A waveguide of width 2 with two bulges

x | 0 | 6 | 8 | 10 | 12 | 16 | 18
ceiling | 2 | 1 | 3 | 2 | 3 | 1 | 2
floor | 0 | 0 | 0 | 0 | 0 | 0 | 0

Two hard walls run straight between these heights, and level beyond them. Bound the eigenvalues λₙ of −∇² below the continuum.

Bounds are rounded outwards (lower ones down, upper ones up), and all levels with the potential V are rounded down. Gaps and percentages come from the printed numbers.

The continuum's edge is π²/4 = 2.467401. A cross-section of width w costs at least V = π²/w², so the lowest level of −f″ + Vf is a lower bound. Trial states f(x) times the local transverse ground state instead see W = V + (π²(a² + ab + b²)/3 + (a − b)²/4)/w², where a and b are the floor's and ceiling's slopes. So every level of −f″ + Wf is an upper bound (Born–Huang).

x | w | a, b | Ww²
0 to 6 | 2 to 1 | 0, −1/6 | 109π²/108 + 1/144 = 9.968
6 to 8 | 1 to 3 | 0, 1 | 4π²/3 + 1/4 = 13.41
8 to 10 | 3 to 2 | 0, −1/2 | 13π²/12 + 1/16 = 10.75
10 to 12 | 2 to 3 | 0, 1/2 | 13π²/12 + 1/16 = 10.75
12 to 16 | 3 to 1 | 0, −1/2 | 13π²/12 + 1/16 = 10.75
16 to 18 | 1 to 2 | 0, 1/2 | 13π²/12 + 1/16 = 10.75

At the energy edge − κ², the solution that decays on the left starts with f′/f = κ. By Sturm, a level lies lower exactly if f has a node or ends with f′/f < −κ. In unit steps, integrate with each step's least V at κ = 1.1, and with its largest W at κ = 0.43. The integration carries unrounded values.

to x | w there | least V | f′/f | largest W | f′/f
1 | 11/6 | 2.467 | 1.100 | 2.966 | 0.732
2 | 5/3 | 2.936 | 1.280 | 3.588 | 1.093
3 | 3/2 | 3.553 | 1.503 | 4.430 | 1.443
4 | 4/3 | 4.386 | 1.761 | 5.607 | 1.812
5 | 7/6 | 5.552 | 2.067 | 7.323 | 2.240
6 | 1 | 7.251 | 2.445 | 9.968 | 2.770
7 | 2 | 2.467 | 1.197 | 13.409 | 3.335
8 | 3 | 1.097 | 0.453 | 3.352 | 1.182
9 | 5/2 | 1.097 | 0.191 | 1.721 | 0.196
10 | 2 | 1.579 | 0.411 | 2.689 | 0.473
11 | 5/2 | 1.579 | 0.512 | 2.689 | 0.587
12 | 3 | 1.097 | 0.222 | 1.721 | −0.064
13 | 5/2 | 1.097 | 0.042 | 1.721 | −0.828
14 | 2 | 1.579 | 0.321 | 2.689 | −1.744
15 | 3/2 | 2.467 | 0.974 | 4.780 | node
16 | 1 | 4.386 | 1.739 | 10.755 | –
17 | 3/2 | 4.386 | 1.768 | 10.755 | –
18 | 2 | 2.467 | 1.158 | 4.780 | –

The first ends above −1.1 with no node, so no level is below 1.257. The second has a node, so λ₁ ≤ 2.283. These and finer steps give these levels, where with V only the first is a bound:

step | levels with V | with W
1 | 1.434, 1.726 | 2.280
1/4 | 1.634, 1.934 | 1.947, 2.3784
1/32 | 1.701, 2.014 | 1.869, 2.274

Cutting off a lead 1.5 widths down with a Robin wall of coefficient κ leaves a tail that costs at least its threshold minus κ². So λₙ is at least the smaller of that and the cut region's n-th level, which finite elements bound by Lehmann–Goerisch. The same functions, with tails that decay at the rate κ, give upper bounds. Binding is the edge minus the upper bound.

n | κ | lower | upper | binding/edge | gap/binding
1 | 0.8108 | 1.80972 | 1.80973 | 26.7% | 0.0015%
2 | 0.5412 | 2.17434 | 2.17436 | 11.9% | 0.0068%

Neumann cuts at x = 0 and 18 leave level 3 at or above 3.079, so exactly two levels lie below the edge. Of the binding energies of the first two, in steps of 1/32, V gives 117% and 155%, and W gives 91% and 66%.